From D towards DQG, one inequality at a time: SnH₃⁻, (8e, 7o)

The model geometry is C3v, with these bond lengths in Å: each Sn–H 1.81. Angle: H1–Sn–H2 92°. H is the Coulomb Hamiltonian of 8 electrons in the 7 natural orbitals of a ¹A′ CASSCF/def2-SVP (core potential on Sn) solution, with 9 inner orbitals (6 a′, 3 a″) kept full. This finite model is defined by its integrals in double precision, and its lower bounds say nothing about the continuum.

Orbitals (Cs labels; main atomic weights):
1 (a′): on Sn; Sn 5s 75%, Sn 5p 15%
2 (a′): σ(Sn–H); Sn 5p 53%, H 1s 45%
3 (a′): σ(Sn–H1); H1 1s 41%, Sn 5p 37%
4 (a″): σ(Sn–H2, Sn–H3); H2/H3 1s 62%, Sn 5p 37%
5 (a′): σ*(Sn–H1); Sn 5p 59%, H1 1s 25%
6 (a″): σ*(Sn–H2, Sn–H3); Sn 5p 59%, H2/H3 1s 38%
7 (a′): σ*(Sn–H); H 1s 45%, Sn 5p 30%

The determinant Φ with occupations |2222000⟩ lies at −215.0614 hartree. E is H's lowest singlet eigenvalue, in millihartree (mEh) from there, and −E will be called the correlation energy. Starting from the D lower bound, how much does each short violated inequality of type Q or G buy?

Energy bounds are rounded outwards (lower ones down, upper ones up). The gaps and percentages that follow come from the printed numbers.

⟨H⟩ is linear in the one- and two-electron density matrices (the moments), so its minimum under conditions that every state obeys is a lower bound, here certified in interval arithmetic. The minimizing moments are called the optimum. With annihilators a, occupations n = a†a and their total N, ⟨B†B⟩ ≥ 0 for any linear combination B of monomials aa (D), a†a† (Q) or a†a (G). The moments are spin-invariant, and obey the sum rules ⟨X(N − 8)⟩ = ⟨XS_z⟩ = 0 for X = 1 or a†a.

Full CI (260 ¹A′ functions) gives a state Ψ with the leading weights |2222000⟩ 0.951, |2112101⟩ 0.0060, |2121011⟩ 0.0060, |2202200⟩ 0.0056, |2220020⟩ 0.0056, |2211011⟩ 0.0033 and occupations 1.996, 1.975, 1.965, 1.965, 0.034, 0.034, 0.031. Ψ proves E ≤ −49.88 and is numerically exact, so a lower bound's gap to that is its own slack. D gives E ≥ −2239.3, a gap of 4389% of the correlation energy, and DQG gives E ≥ −53.40 (7.1%, in 0.2 s). Each step below finds a few monomials that expose a violation in the last optimum, imposes the condition on all their combinations (a small block of its matrix), and minimizes again. Progress is given as a share of the way from D to DQG. Moments are uncertified, and those of the D optimum include the occupations 2.140, 1.658, 1.968, 1.968, 0.085, 0.085, 0.097.

Step 1. The optimum violates Q on orbitals 3 [σ(Sn–H1)] and 4 [σ(Sn–H2, Sn–H3)]. For B = a†₃↑a†₄↑, B†B = (1−n₃↑)(1−n₄↑) = 1 − n₃↑ − n₄↑ + n₃↑n₄↑ has the rounded mean 0.000 in Ψ, but −0.968 in that optimum. Then E ≥ −2015.7, up by 223.6, and 10% of the way.

Step 2. The optimum violates G on orbitals 1 [on Sn], 2 [σ(Sn–H)] and 4 [σ(Sn–H2, Sn–H3)]. Take B₁ = a†₂↑a₄↑ and B₂ = a†₁↑a₄↑.
rounded mean of | Ψ | after step 1
B₁†B₁ = (1−n₂↑)n₄↑ = n₄↑ − n₂↑n₄↑ | 0.012 | 0.336
B₂†B₂ = (1−n₁↑)n₄↑ = n₄↑ − n₁↑n₄↑ | 0.002 | 0.049
B₁†B₂ = −n₄↑a†₁↑a₂↑ | 0.000 | −1.006
In the last column the cross term's size exceeds the Cauchy–Schwarz limit √(0.336×0.049) = 0.128. For B = B₁ + B₂, ⟨B†B⟩ = 0.336 + 0.049 − 2×1.006 = −1.627, against 0.014 in Ψ. Then E ≥ −2015.4, up by 0.3, and 10% of the way.

Step 3. The optimum violates G on orbitals 1 [on Sn], 2 [σ(Sn–H)] and 3 [σ(Sn–H1)]. Take B₁ = a†₂↑a₃↑ and B₂ = a†₁↑a₃↑.
rounded mean of | Ψ | after step 2
B₁†B₁ = (1−n₂↑)n₃↑ = n₃↑ − n₂↑n₃↑ | 0.012 | 0.225
B₂†B₂ = (1−n₁↑)n₃↑ = n₃↑ − n₁↑n₃↑ | 0.002 | −0.233
B₁†B₂ = −n₃↑a†₁↑a₂↑ | 0.000 | −1.626
The last column's −0.233 for B₂ is already impossible, and the cross term makes it worse. For B = B₁ + B₂, ⟨B†B⟩ = 0.225 − 0.233 − 2×1.626 = −3.260, against 0.014 in Ψ. Then E ≥ −1833.4, up by 182.0, and 19% of the way.

Step 4. The optimum violates G on orbitals 3 [σ(Sn–H1)] and 4 [σ(Sn–H2, Sn–H3)]. For B = a†₃↑a₄↓, B†B = (1−n₃↑)n₄↓ = n₄↓ − n₃↑n₄↓ has the mean 0.014 in Ψ, but −1.107 in that optimum. Then E ≥ −1832.8, up by 0.6, and 19% of the way.

Step 5. The optimum violates G on orbital 4 [σ(Sn–H2, Sn–H3)]. For B = a†₄↑a₄↓, B†B = (1−n₄↑)n₄↓ = n₄↓ − n₄↑n₄↓ has the mean 0.007 in Ψ, but −1.804 in that optimum. Then E ≥ −1753.1, up by 79.7, and 22% of the way.

Step 6. The optimum violates G on orbital 3 [σ(Sn–H1)]. For B = a†₃↑a₃↓, B†B = (1−n₃↑)n₃↓ = n₃↓ − n₃↑n₃↓ has the mean 0.007 in Ψ, but −0.863 in that optimum. Then E ≥ −1718.9, up by 34.2, and 24% of the way.

Step 7. The optimum violates G on orbitals 1 [on Sn] and 2 [σ(Sn–H)]. For B = a†₁↑a₂↑, B†B = (1−n₁↑)n₂↑ = n₂↑ − n₁↑n₂↑ has the mean 0.002 in Ψ, but −0.841 in that optimum. Then E ≥ −1677.9, up by 41.0, and 26% of the way.

Step 8. The optimum violates G on orbitals 3 [σ(Sn–H1)] and 4 [σ(Sn–H2, Sn–H3)]. For B = a†₄↑a₃↑, B†B = n₃↑(1−n₄↑) = n₃↑ − n₃↑n₄↑ has the mean 0.017 in Ψ, but −0.745 in that optimum. Then E ≥ −1587.6, up by 90.3, and 30% of the way.

Step 9. The optimum violates G on orbitals 1 [on Sn], 2 [σ(Sn–H)] and 3 [σ(Sn–H1)]. Take B₁ = a†₁↑a₃↓ and B₂ = a†₃↑a₂↓.
rounded mean of | Ψ | after step 8
B₁†B₁ = (1−n₁↑)n₃↓ = n₃↓ − n₁↑n₃↓ | 0.002 | −0.005
B₂†B₂ = n₂↓(1−n₃↑) = n₂↓ − n₂↓n₃↑ | 0.013 | −0.099
B₁†B₂ = a†₃↓a₁↑a†₃↑a₂↓ = −a†₃↑a†₃↓a₂↓a₁↑ | 0.000 | 0.496
The last column's −0.099 for B₂ is already impossible, and the cross term makes it worse. For B = B₁ − B₂, ⟨B†B⟩ = −0.005 − 0.099 − 2×0.496 = −1.096, against 0.015 in Ψ. Then E ≥ −1572.5, up by 15.1, and 31% of the way.

Step 10. The optimum violates G on orbitals 1 [on Sn], 3 [σ(Sn–H1)] and 4 [σ(Sn–H2, Sn–H3)]. Take B₁ = a†₄↑a₃↓ and B₂ = a†₄↑a₁↓.
rounded mean of | Ψ | after step 9
B₁†B₁ = n₃↓(1−n₄↑) = n₃↓ − n₃↓n₄↑ | 0.014 | 0.107
B₂†B₂ = n₁↓(1−n₄↑) = n₁↓ − n₁↓n₄↑ | 0.017 | −0.186
B₁†B₂ = (1 − n₄↑)a†₃↓a₁↓ | 0.000 | 0.700
The last column's −0.186 for B₂ is already impossible, and the cross term makes it worse. For B = B₁ − B₂, ⟨B†B⟩ = 0.107 − 0.186 − 2×0.700 = −1.479, against 0.031 in Ψ. Then E ≥ −1567.7, up by 4.8, and 31% of the way.

Some later steps, taken in the same way:
step | type | the block's lowest eigenvalue | E ≥ | of the way | gap over −E
15 | Q | −0.57 | −1479.7 | 35% | 2867%
20 | G | −0.55 | −1361.7 | 40% | 2630%
30 | Q | −0.30 | −1114.7 | 51% | 2135%
40 | Q | −0.18 | −959.7 | 59% | 1824%

At step 10, withdrawing the block of step 1, 2, 3, 4, 5, 6, 7, 8, 9 or 10 would cost under 0.1, 178.6, 192.6, 35.3, 36.0, 35.9, 65.2, 50.3, 19.9 or 4.8 mEh. After step 40, the whole matrices still have an eigenvalue of −0.94 in Q and −2.3 in G.